Gap at charge neutrality of a Dirac cone in a rectangular superlattice with plane group p2mm

In the infinite plane, H = σ·p + U + mσz with p = −i∇ and

U = −0.2 C₁ − 0.1 C₂
m = 0.5
C₁ = cos y
C₂ = cos x cos y

The coordinates are the phases of the reciprocal basis vectors b₁ and b₂, the second anticlockwise of the first, and energies are in units of ħ|b₁| times the cone's velocity. Reciprocal vectors G = (h, j) have integer entries, and |G|² = h² + 0.75j². Number the bands in order as …, −1, 1, …, continuing from the bare cones. Bound Δ = min E₁(k) − max E₋₁(k).

Bounds, including those on ‖W‖ and |k| below, are rounded outwards (lower ones down, upper ones up). Percentages and bounds on Δ come from the printed numbers.

Term-by-term estimates bound the two entries of W = U + mσz: 0.2 ≤ 0.5 − 0.2 C₁ − 0.1 C₂ ≤ 0.8 and −0.8 ≤ −0.5 − 0.2 C₁ − 0.1 C₂ ≤ −0.2. So ‖W‖ ≤ 0.8.

H has no lowest level, so a truncated matrix A gives no bound by itself. In the window |E| < 0.82, and for |k| ≤ 0.662, an omitted wave keeps a margin d = |G| − 0.662 − 0.8 − 0.82. If every d is positive, the omitted block of H − E has an inverse between ±1/d, even while W is being switched on. So by the Schur complement, with N states kept, bands −1 and 1 lie between levels N/2 and N/2 + 1 of A − R and the same levels of A + R, where R = Σ W|p⟩⟨p|W/d over the omitted states. A bound counts only if it falls inside the window. Where a coarse search puts the edges:

states | least d | E₋₁ at Γ, in A | certified | E₁ at Γ, in A | certified
18 | (√3 − 0.662) − 1.62 ≈ −0.55 | −0.4733 | no bound | 0.4733 | no bound
42 | (√6.75 − 0.662) − 1.62 ≈ 0.32 | −0.47273 | [−0.47276, −0.47270] | 0.47273 | [0.47270, 0.47276]

In A, E₋₁ is too low with 18 states, and E₁ is too high with 18 states. The lattice's symmetries, with the spin turned to match and time reversed for each reflection, leave 1/4 of the zone, a quadrilateral with corners Γ = (0, 0), Y = (0, 1/2), X = (1/2, 0) and S = (1/2, 1/2).

k | bare cones | E₋₁ | E₁
Γ | 0, 0 | [−0.473, −0.472] | [0.472, 0.473]
Y | −0.43, 0.43 | [−0.576, −0.575] | [0.575, 0.576]
X | −0.50, 0.50 | [−0.659, −0.658] | [0.658, 0.659]
S | −0.66, 0.66 | [−0.715, −0.712] | [0.712, 0.715]

A is affine in k. On a triangle, the top Ritz value of A + R in the centre's states up to band −1 is convex, and so greatest at a corner. Six triangles give E₋₁ ≤ −0.443:

corners | top Ritz value there
Γ, (0, 1/4), (1/4, 1/4) | −0.447, −0.501, −0.537
Γ, (1/4, 0), (1/4, 1/4) | −0.443, −0.518, −0.542
(0, 1/4), Y, (1/4, 1/4) | −0.503, −0.560, −0.536
(1/4, 0), X, (1/4, 1/4) | −0.520, −0.643, −0.541
(1/4, 1/4), Y, S | −0.551, −0.530, −0.681
(1/4, 1/4), X, S | −0.548, −0.624, −0.688

For E₁, add to A − R a large multiple of the projector on the centre's states up to band −1. By its rank, the least eigenvalue is still at most the level that bounds E₁. That is concave, and so least at a corner. Six triangles give E₁ ≥ 0.443:

corners | least eigenvalue there
Γ, (0, 1/4), (1/4, 1/4) | 0.447, 0.501, 0.537
Γ, (1/4, 0), (1/4, 1/4) | 0.443, 0.517, 0.541
(0, 1/4), Y, (1/4, 1/4) | 0.503, 0.560, 0.535
(1/4, 0), X, (1/4, 1/4) | 0.520, 0.642, 0.541
(1/4, 1/4), Y, S | 0.551, 0.529, 0.680
(1/4, 1/4), X, S | 0.548, 0.624, 0.688

Conversely, E₋₁ ≥ −0.47276 at Γ and E₁ ≤ 0.47276 there too, so Δ ≤ 0.94552. The slack is the distance to that, as a share of its size. Now bisect the worst cell repeatedly, each half keeping its parent's bound if that is better.

triangles | max E₋₁ ≤ | min E₁ ≥ | Δ ≥ | slack | time
6 + 6 | −0.443 | 0.443 | 0.886 | 6.3% | 60 ms
24 + 24 | −0.47264 | 0.47264 | 0.94528 | 0.025% | 0.3 s

So 0.94528 ≤ Δ ≤ 0.94552. Discarding the cells whose bounds rule them out puts the maximum within 0.016 of Γ and the minimum within 0.016 of Γ, up to symmetry.